Ground-space overlaps and the gap of a 4-state chain with a matrix-product ground state

On an infinite chain with the states |0⟩, |1⟩, |2⟩, |3⟩, Ω has amplitudes ⋯A(s₁)A(s₂)⋯, where
A(0) = [[1,0], [1,−2]]
A(1) = [[1,1], [0,0]]
A(2) = [[2,−1], [−1,2]]
A(3) = [[0,0], [0,1]]
In H = Σhᵢ, each h projects 2 adjacent sites on the kernel of their density matrix in Ω. Bound the bulk gap Δ.

All bounds are rounded outwards (lower ones down, upper ones up). Percentages come from the printed bounds.

The entries of A(s₁)A(s₂) give the 2-site states that occur in Ω:
(1,1): |00⟩ + |01⟩ + 2|02⟩ + 2|10⟩ + |11⟩ + |12⟩ + |20⟩ + 2|21⟩ + 5|22⟩
(1,2): |01⟩ − |02⟩ − 2|10⟩ + |11⟩ + |12⟩ + |13⟩ + 2|20⟩ + 2|21⟩ − 4|22⟩ − |23⟩
(2,1): −|00⟩ + |01⟩ + 4|02⟩ + |20⟩ − |21⟩ − 4|22⟩ + |30⟩ − |32⟩
(2,2): 4|00⟩ + |01⟩ − 5|02⟩ − 2|03⟩ − 4|20⟩ − |21⟩ + 5|22⟩ + 2|23⟩ − 2|30⟩ + 2|32⟩ + |33⟩
They span 4 of 16 dimensions. Products of length 1 span all 2×2 matrices and 2 sites have exactly 4 zero-energy states. So on any longer stretch those differ only by their end indices, and Ω is the infinite chain's only one.

Lower bounds. Let εₘ be the least nonzero level of m consecutive terms with open ends. Terms more than 1 apart commute, so their products are ≥ 0, and ‖h‖ ≤ 1. Squaring the block and adding its translates, as Knabe did, then gives Δ ≥ (mεₘ − 1)/(m − 1), which no length below makes positive. A semidefinite program also finds a γ for which H² − γH splits into positive m-term pieces and positive distant products, so Δ ≥ γ.
m | largest matrix | εₘ ≥ | unknowns in the program | γ | seconds
2 | 64 | 0.1824 | 67 | 0.0492 | 0.06
3 | 256 | 0.1203 | 1830 | 0.0864 | 4
4 | 1024 | 0.0997 | – | not run | 1

The transfer map E(X) = ΣA(s)XA(s)ᵀ is [[6,−1,−1,2], [−1,2,1,−2], [−1,1,2,−2], [2,−4,−4,9]] on X₁₁,X₁₂,X₂₁,X₂₂. From (x − 1)²(x − 5)(x − 12) = 0 its top eigenvalue is λ = 12, with left eigenvector L = [[1,−1], [−1,2]] and right R = [[11,−7], [−7,26]]. The next in modulus is 5, so the correlation length is 1.14.

Inner products of n-site ground states are entries of Eⁿ:
E²: [[42,−17,−17,34], [−13,14,13,−26], [−13,13,14,−26], [38,−50,−50,101]]
E³: [[354,−229,−229,458], [−157,158,157,−314], [−157,157,158,−314], [530,−592,−592,1185]]
E⁴: [[3498,−2873,−2873,5746], [−1885,1886,1885,−3770], [−1885,1885,1886,−3770], [6734,−7046,−7046,14093]]
They fix δ = ‖G_XY G_YZ − G_XYZ‖, where G projects on the zero-energy states of adjacent stretches X, Y, Z. Following Fannes, Nachtergaele and Werner, cover the chain by blocks XY of m terms, s = |X| = |Z| sites apart. Each is at least εₘ(1 − G), and those projectors add up to an operator with gap at least 1 − 2δ. Averaging over the s placements gives Δ ≥ (s/m)εₘ(1 − 2δ):
2+1+2 sites: δ ≤ 0.817, no bound
2+2+2 sites: δ ≤ 0.47, Δ ≥ (2/3)·0.1203·0.06 ≥ 0.00481
3+2+3 sites: δ ≤ 0.406, Δ ≥ (3/4)·0.0997·0.188 ≥ 0.0140
Nachtergaele's martingale method instead sorts an excitation by the leftmost site Z at which it leaves the ground space. If YZ has n sites and m terms, X is infinite and δ√n < 1, then Δ ≥ εₘ(1 − δ√n)²/m:
∞+2+1 sites: δ ≤ 0.454, δ√3 ≤ 0.787, Δ ≥ 0.1824·0.213²/2 ≥ 0.00413
∞+3+1 sites: δ ≤ 0.219, δ√4 ≤ 0.438, Δ ≥ 0.1203·0.562²/3 ≥ 0.0126
∞+4+1 sites: δ ≤ 0.099, δ√5 ≤ 0.222, Δ ≥ 0.0997·0.778²/4 ≥ 0.0150

One site has density matrix [[247,38,−341,−111], [38,23,−45,−19], [−341,−45,602,158], [−111,−19,158,52]]/924. A single mode Σₓe^(ikx)(Oₓ − ⟨O⟩)Ω is orthogonal to Ω, so Δ is at most its energy f/S, where f and S are the Fourier sums over all x of ⟨O₀†HOₓ⟩ and of the connected Cₓ = ⟨O₀†Oₓ⟩. Cₓ and S come from unrounded values. The 9 best distinct bounds from the |s⟩⟨t|, with k the best multiple of π/2 or π/3 for each O:
O | ⟨O⟩ | C₀, C₁, C₂ | f | k | S | Δ ≤
|0⟩⟨0| | 247/924 | 0.196, 0.0237, 0.00416 | 0.2255 + 0.01137 cos k | 0 | 0.2557 | 0.927
|0⟩⟨1| | 19/462 | 0.0232, −0.00169, −0.0000980 | 0.0313 − 0.00586 cos k | 0 | 0.0197 | 1.30
|0⟩⟨2| | −31/84 | 0.515, −29/3528, 0.00866 | 0.5124 − 0.1289 cos k | 0 | 0.5323 | 0.721
|0⟩⟨3| | −37/308 | 0.0418, 0.00685, 0.00152 | 0.04934 + 0.003828 cos k | 0 | 0.06036 | 0.881
|1⟩⟨1| | 23/924 | 0.0243, 69/47432, 0.000418 | 0.03150 − 0.003354 cos k | 0 | 0.02855 | 0.986
|2⟩⟨0| | −31/84 | 0.131, −29/3528, 0.00866 | 0.1188 − 0.02215 cos k | 0 | 0.1481 | 0.653
|2⟩⟨1| | −15/308 | 0.0225, 0.00385, −0.000298 | 0.01975 − 0.001205 cos k | 0 | 0.02861 | 0.649
|2⟩⟨2| | 43/66 | 989/4356, 0.0478, 0.00525 | 0.1949 + 0.05343 cos k | 0 | 0.3361 | 0.739
|2⟩⟨3| | 79/462 | 0.0270, −0.00263, 0.00148 | 0.02671 − 0.005655 cos k | 0 | 0.02764 | 0.762
Optimizing a plane wave of one tensor that replaces the A's on 1, 2, 3, 4 sites (12, 48, 192, 768 parameters, 3 s) gives Δ ≤ 0.141, 0.137, 0.136, 0.135 at k = 0.

So 0.0864 ≤ Δ ≤ 0.135, a width of 36% of the upper bound. Overlapping blocks reach 10% of the upper bound, and the martingale method 11%.